Shooting with a truncated series for a Coulomb-plus-quadratic potential in two dimensions

(a) A particle in two dimensions has H = −∇² + V with V = r²/4 − 6/r (ħ²/2m = 1). E₀ is its lowest energy with angular momentum ℓ = 1. Enclose E₀ with a few terms of a Taylor series.
(b) As in (a), with V = 2r² − 6/r.
(c) As in (a), with V = 9r² − 6/r.

Bounds are rounded outwards (lower ones down, upper ones up). Gaps and percentages come from the rounded numbers as printed.

(a) Writing ψ = re^(iθ)f(r) makes f a radial function in 4 dimensions, with ∇²f = f″ + 3f′/r and weight r³.

Solve (H − E)Pφ = 0 by a series P = Σcₙrⁿ with c₀ = 1, and cut it off, leaving (H − E)Pφ = Rφ. If P > 0 and R ≥ 0, Barta's inequality gives E₀ ≥ E. If R ≤ 0 up to a first zero of P, then Pφ cut off there is a trial state, and E₀ ≤ E.

With E = −39/10 and φ = e^(−5r/2), n(n + 2)cₙ = (5n − 7/2)cₙ₋₁ − (47/20)cₙ₋₂ + (1/4)cₙ₋₄. So c₁ = (3/2)/3 = 1/2 and c₂ = (13/4 − 47/20)/8 = 9/80. Stopping there,
  P = 9r²/80 + r/2 + 1 > 0
  R = 9r⁴/320 + r³/8 − 23r²/1600 + 19r/160 = r(r − 1)²(9r/320 + 19/160) + r³/16 + 39r²/200 ≥ 0
so E₀ ≥ −39/10 = −3.9.

With E = −19/5 and φ = e^(−2r), n(n + 2)cₙ = (4n − 4)cₙ₋₁ − (1/5)cₙ₋₂ + (1/4)cₙ₋₄. So c₁ = 0/3 = 0, c₂ = (−1/5)/8 = −1/40, c₃ = (−1/5)/15 = −1/75 and c₄ = (−4/25 + 1/200 + 1/4)/24 = 19/4800. Stopping there,
  P = 19r⁴/4800 − r³/75 − r²/40 + 1 = r(r − 5)²(19r/4800 + 21/800) + (133/960)(r − 45/19)² + 271/1216 > 0
  R = 19r⁶/19200 − r⁵/300 − 169r⁴/24000 + 33r³/500 = r³(r − 4)²(19r/19200 + 33/8000) + 11r⁵/24000 + 81r⁴/8000 ≥ 0
so E₀ ≥ −19/5 = −3.8.

With E = −11/3 and φ = e^(−2r), n(n + 2)cₙ = (4n − 4)cₙ₋₁ − (1/3)cₙ₋₂ + (1/4)cₙ₋₄. So c₁ = 0/3 = 0, c₂ = (−1/3)/8 = −1/24 and c₃ = (−1/3)/15 = −1/45. Stopping there,
  P(4) = 1 − 2/3 − 64/45 < 0
  −R = r⁵/180 + r⁴/96 − r³/135 + r²/360 = (2/405)r²(r − 3/4)² + r⁵/180 + 71r⁴/12960 ≥ 0 up to r = 4
so E₀ ≤ −11/3 < −3.666.

With E = −37/10 and φ = e^(−5r/2), n(n + 2)cₙ = (5n − 7/2)cₙ₋₁ − (51/20)cₙ₋₂ + (1/4)cₙ₋₄. So c₁ = (3/2)/3 = 1/2, c₂ = (13/4 − 51/20)/8 = 7/80, c₃ = (161/160 − 51/40)/15 = −43/2400 and c₄ = (−473/1600 − 357/1600 + 1/4)/24 = −43/3840. Stopping there,
  P(5) = 1 + 5/2 + 35/16 − 215/96 − 5375/768 < 0
  −R = 43r⁶/15360 + 43r⁵/9600 − 1291r⁴/25600 + 13453r³/192000 = r³(r − 2)²(43r/15360 + 301/19200) + 83r⁴/76800 + 471r³/64000 ≥ 0 up to r = 5
so E₀ ≤ −37/10 = −3.7.

So −3.800 ≤ E₀ ≤ −3.700, a gap of 2.2% of the kinetic energy (4.51). Numerically (uncertified) E₀ ≈ −3.7156. On the same scale the lower bounds −3.900 and −3.800 miss it by 4.1% and 1.9%, and the upper bounds −3.666 and −3.700 by 1.1% and 0.35%.

(b) With E = −4 and φ = e^(−2r), n(n + 2)cₙ = (4n − 4)cₙ₋₁ + 2cₙ₋₄. So c₁ = 0/3 = 0 and c₂ = 0/8 = 0. Stopping there,
  P = 1 > 0
  R = 2r² ≥ 0
so E₀ ≥ −4.

With E = −8/3 and φ = e^(−2r), n(n + 2)cₙ = (4n − 4)cₙ₋₁ − (4/3)cₙ₋₂ + 2cₙ₋₄. So c₁ = 0/3 = 0, c₂ = (−4/3)/8 = −1/6, c₃ = (−4/3)/15 = −4/45 and c₄ = (−16/15 + 2/9 + 2)/24 = 13/270. Stopping there,
  P = 13r⁴/270 − 4r³/45 − r²/6 + 1 = r(r − 2)²(13r/270 + 14/135) + (1/18)(r − 56/15)² + 457/2025 > 0
  R = 13r⁶/135 − 8r⁵/45 − 161r⁴/405 + 8r³/9 = r³(r − 2)²(13r/135 + 28/135) + 19r⁴/405 + 8r³/135 ≥ 0
so E₀ ≥ −8/3 > −2.67.

With E = −2 and φ = e^(−5r/2), n(n + 2)cₙ = (5n − 7/2)cₙ₋₁ − (17/4)cₙ₋₂ + 2cₙ₋₄. So c₁ = (3/2)/3 = 1/2, c₂ = (13/4 − 17/4)/8 = −1/8 and c₃ = (−23/16 − 17/8)/15 = −19/80. Stopping there,
  P(2) = 1 + 1 − 1/2 − 19/10 < 0
  −R = 19r⁵/40 + r⁴/4 − 643r³/320 + 111r²/80 = r²(r − 1)²(19r/40 + 6/5) + r²(3/16 − 27r/320) ≥ 0 up to r = 2
so E₀ ≤ −2.

With E = −21/10 and φ = e^(−3r), n(n + 2)cₙ = (6n − 3)cₙ₋₁ − (69/10)cₙ₋₂ + 2cₙ₋₄. So c₁ = 3/3 = 1, c₂ = (9 − 69/10)/8 = 21/80, c₃ = (63/16 − 69/10)/15 = −79/400 and c₄ = (−1659/400 − 1449/800 + 2)/24 = −3167/19200. Stopping there,
  P(3) = 1 + 3 + 189/80 − 2133/400 − 85509/6400 < 0
  −R = 3167r⁶/9600 + 79r⁵/200 − 106441r⁴/64000 + 34907r³/32000 = r³(r − 1)²(3167r/9600 + 5063/4800) + 7459r⁴/64000 + 3461r³/96000 ≥ 0 up to r = 3
so E₀ ≤ −21/10 = −2.1.

So −2.67 ≤ E₀ ≤ −2.10, a gap of 8.9% of the kinetic energy (6.40). Numerically (uncertified) E₀ ≈ −2.282. On the same scale the lower bounds −4.00 and −2.67 miss it by 27% and 6.1%, and the upper bounds −2.00 and −2.10 by 4.4% and 2.8%.

(c) With E = 0 and φ = e^(−3r), n(n + 2)cₙ = (6n − 3)cₙ₋₁ − 9cₙ₋₂ + 9cₙ₋₄. So c₁ = 3/3 = 1, c₂ = (9 − 9)/8 = 0, c₃ = (−9)/15 = −3/5, c₄ = (−63/5 + 9)/24 = −3/20 and c₅ = (−81/20 + 27/5 + 9)/35 = 207/700. Stopping there,
  P = 207r⁵/700 − 3r⁴/20 − 3r³/5 + r + 1 = (r − 5/3)²(207r³/700 + 513r²/625 + 99r/125 + 9/25) + 261r⁴/17500 + 1829r³/3500 > 0
  R = 1863r⁷/700 − 27r⁶/20 − 5643r⁵/700 + 1944r⁴/175 = r⁴(r − 3/2)²(1863r/700 + 864/175) + 297r⁶/175 + 2133r⁵/2800 ≥ 0
so E₀ ≥ 0.

With E = 3 and φ = e^(−3r), n(n + 2)cₙ = (6n − 3)cₙ₋₁ − 12cₙ₋₂ + 9cₙ₋₄. So c₁ = 3/3 = 1, c₂ = (9 − 12)/8 = −3/8 and c₃ = (−45/8 − 12)/15 = −47/40. Stopping there,
  P(3/2) = 1 + 3/2 − 27/32 − 1269/320 < 0
  −R = 423r⁵/40 + 27r⁴/8 − 231r³/10 + 447r²/40 = r²(r − 2/3)²(423r/40 + 59/40) + 16r²(r − 155/192)² + 353r²/3840 ≥ 0 up to r = 3/2
so E₀ ≤ 3.

So 0.0 ≤ E₀ ≤ 3.0, a gap of 30% of the kinetic energy (10.0). Numerically (uncertified) E₀ ≈ 1.33. On the same scale the lower bound misses it by 13%, and the upper by 17%.